Quantum Max Cut on a 4-regular graph with 10 vertices and 20 edges, with weights

On 10 qubits, hᵢⱼ = (1 − SWAPᵢⱼ)/2 projects on a singlet. Bound the top eigenvalue λ of Σ w hᵢⱼ over the 20 edges:
w = 2 on 1–3, 1–10, 2–4, 2–9, 3–5, 4–6, 5–7, 6–8, 7–10, 8–9
w = 1 on 1–2, 1–9, 2–3, 3–4, 4–5, 5–6, 6–7, 7–8, 8–10, 9–10

Bounds are rounded outwards (lower ones down, upper ones up). Percentages come from the printed bounds, and the share of λ that the matching achieves is rounded down.

Any state's score bounds λ from below. A maximum cut, {1,2,5,6,8,10} | {3,4,7,9}, misses 1–2, 1–10, 3–4, 5–6, 6–8, 8–10, and scores 22/2 as a product state. Singlets on the matching 1–10, 2–9, 3–4, 5–7, 6–8 leave 1/4 on the other edges, and score 9 + 21/4 = 14.25.

From above, a star of d edges has Σh ≤ (d+1)/2, so the positive parts of 2⟨h⟩ − 1 form a fractional matching. Its dual, yᵢ + yⱼ ≥ w with y = 1 on every vertex, gives λ ≤ (30 + 10)/2 = 20.

Squares of Hermitian operators are nonnegative, and expand by h² = h and {hᵢⱼ, hᵢₖ} = (hᵢⱼ + hᵢₖ − hⱼₖ)/2. Images are under the 20 symmetries generated by (2 9)(3 10)(4 8)(5 7) and (1 2 3 4 5 6 7 8 10 9).
  (5 − (h₁,₂ + h₁,₉) − 3(h₁,₃ + h₁,₁₀))² = 25 − 5.5(h₁,₂ + h₁,₉) − 13.5(h₁,₃ + h₁,₁₀) − 1.5(h₂,₃ + h₂,₁₀ + h₃,₉ + h₉,₁₀) − 0.5h₂,₉ − 4.5h₃,₁₀, weight 1, 10 images
The weighted sum is ≥ 0, with constant 10×25 = 250. Dropping non-edges, each coefficient of −h should reach 14w:
  10 edges like 1–2: 2×5.5 + 2×1.5 = 14
  10 edges like 1–3: 2×13.5 + 0.5 = 27.5, short by 0.5 each
Since h ≤ 1, λ ≤ (250 + 5)/14 < 18.2143.

Diagonalization certifies 16.10475 ≤ λ ≤ 16.10476. Measured from the lower end, the stars are 24% off and these squares 13%. At level k of a hierarchy, a semidefinite program finds the best sum of squares of degree-k polynomials in Paulis or swaps:
  Pauli level 1 (5 moments): λ ≤ 21.9529, 36% off
  swap level 1 (51 moments): λ ≤ 16.7285, 3.9% off
  Pauli level 2 (51 moments): λ ≤ 16.3056, 1.2% off
  swap level 1 plus products of two edges (234 moments, 0.5 s): λ ≤ 16.10476, <0.001% off

Uncertified ⟨h⟩ at swap level 1 (in brackets, the top eigenstate), for one edge of each symmetry class: 0.38 (0.38) on 1–2, 0.65 (0.62) on 1–3. The relaxation puts 4.094 on the 10 pairs within {1,3,5,7,10}, where a total spin ≥ 1/2 allows (5 − 1)(5 + 3)/8 = 4. That constraint with its symmetry images gives 16.6167, closing 18% of the gap. Summed before rounding, the relaxation puts 3.233 on 1–3, 1–10, 3–5, 5–7, 7–10 (unweighted), whose top eigenvalue is ≈ 3.118. That constraint with its symmetry images gives 16.5333, closing 31% of the gap.

Total spin 5 scores 0. For each lower total spin S, the top eigenvalue, and its bound from swap level 1 with ⟨hS²⟩ = S(S+1)⟨h⟩ imposed:
  S = 4, irrep [9,1], dimension 10 − 1 = 9: x/2 ≈ 4.927, where x² − 13x + 31 = 0; bound 5.256
  S = 3, irrep [8,2], dimension 45 − 10 = 35: x/2 ≈ 9.253, where x³ − 40x² + 508x − 2040 = 0; bound 9.913
  S = 2, irrep [7,3], dimension 120 − 45 = 75: 12.655; bound 13.450
  S = 1, irrep [6,4], dimension 210 − 120 = 90: 15.249; bound 15.819
  S = 0, irrep [5,5], dimension 252 − 210 = 42: 16.105; bound 16.697
Only S = 0 has a bound reaching λ.

By the printed squares alone, the matching achieves 14.25/18.2143 ≥ 78.2% of λ.